Ground-state energy of a 1:1:1 mixture of parallel dipoles with Z = 3, 6 and 8 in 2 dimensions

Classical parallel dipoles of the species P, Q and R, with moments Z = 3, 6 and 8, fill a plane in the proportions 1:1:1. The pair energy is Z_i Z_j/r³. The dipoles are normal to the plane, and there is one per unit area on average. Bound E₀, the infimum of the energy per formula unit PQR over all periodic arrangements, with any cell.

Bounds are rounded outwards (lower ones down, upper ones up). Gaps and other differences come from the printed bounds.

Write 1/r³ = (2/√π) ∫ √τ exp(−τr²) dτ. Each Gaussian is nonnegative and so is its transform, so it contributes at least the larger of 0 and ½[(289/3)π/τ − 109], from the mean density and ΣZ² = 109. They cross at τ = (289/327)π. Integrating gives Onsager's smearing bound, E₀ ≥ (4π/3) × 109 × (289/327)^(3/2) ≥ 379.3.

A crystal with the energy ε per particle at density 1 has ερ^(3/2) at density ρ. Coexisting crystals at equal pressure then have the mean energy ⟨ε^(2/5)⟩^(5/2), so the table gives ε^(2/5). It has the pure crystals and the best compounds tried (overall or for this composition), whose free parameters are tuned within a range.
formula | structure type | if unmixed | change | value, at most
P | triangular | – | – | 4.37421
Q | triangular | – | – | 7.61594
R | triangular | – | – | 9.58682
PR | alternating rows (b/a = 1.3) | 6.98052 | −0.0088 | 6.97169
PR | checkerboard | 6.98052 | −0.0082 | 6.97235
PQR | three-sublattice | 7.19232 | 0.0017 | 7.19398
PR₂ | double rows (b/a = 4.25) | 7.84928 | −0.0078 | 7.84147
P₂Q | centred honeycomb | 5.45479 | −0.0073 | 5.44754
P₂R | centred honeycomb | 6.11175 | −0.019 | 6.09230
P₂R | double rows (b/a = 2) | 6.11175 | −0.018 | 6.09361
Q₂R | centred honeycomb | 8.27290 | −0.0012 | 8.27168
P₄R | squares in squares | 5.41673 | −0.015 | 5.40150
The lowest combination with the right composition is (1/2) P₂R + (1/2) Q₂R, with E ≤ 414.70. Here P₂R is p6mm with a = 1.714, R at (0, 0), P at (1/3, 2/3). Here Q₂R is p6mm with a = 1.997, R at (0, 0), Q at (1/3, 2/3).

More generally, replace each pair energy by a smooth h_ij(r) that is no larger. If the matrix of Fourier transforms ĥ_ij(k) is positive semidefinite, the sum of h over all pairs and self-pairs is a sum of squares over k, so keeping k = 0 alone gives E₀ ≥ [Σ n_i n_j ĥ_ij(0)/3 − Σ n_i h_ii(0)]/2, where n = 1, 1, 1. A semidefinite program takes h_ij as a Gaussian-smoothed pair energy plus a polynomial in r² times a Gaussian, and interval arithmetic verifies it. Its dual is the relaxed optimum, a set of neighbour shells (uncertified, and counted only above 0.02 neighbours) that no crystal need have. The table has the nearest shell of the pairs with R. Gaps are relative to the size of the upper bound.
method | R around P | R around Q | R around R | lower bound | gap | seconds (per Gaussian width)
Gaussians | – | – | – | 379.3 | 8.5% | –
degree 3 | 4.18 at 1.05 | 2.71 at 1.20 | 0.34 at 1.28 | 411.49 | 0.77% | 1.2
degree 7 | 3.86 at 1.04 | 1.04 at 1.17 | 1.99 at 1.24 | 412.98 | 0.41% | 2.1
degree 15 | 3.44 at 1.04 | 2.02 at 1.17 | 1.32 at 1.23 | 413.07 | 0.39% | 4.4
degree 25 | 3.43 at 1.04 | 2.03 at 1.17 | 1.31 at 1.23 | 413.07 | 0.39% | 11
So 413.07 ≤ E₀ ≤ 414.70. For comparison, P₂R has 3 P around P at 0.99, 3 R around P at 0.99 and 6 R around R at 1.71; Q₂R has 3 Q around Q at 1.15, 3 R around Q at 1.15 and 6 R around R at 2.00.

Do the species mix? For one species with Z = 1 at density 1, the same method proves an energy ε of at least 4.4463725 per particle. By scaling, a fully separated state, whatever its crystals, has E ≥ 3[Σ n (Z²ε)^(2/5)/3]^(5/2) ≥ 416.19, and the pure crystals above give E ≤ 416.20. The combination above is lower, so mixing saves between 1.49 and 3.13 per formula unit.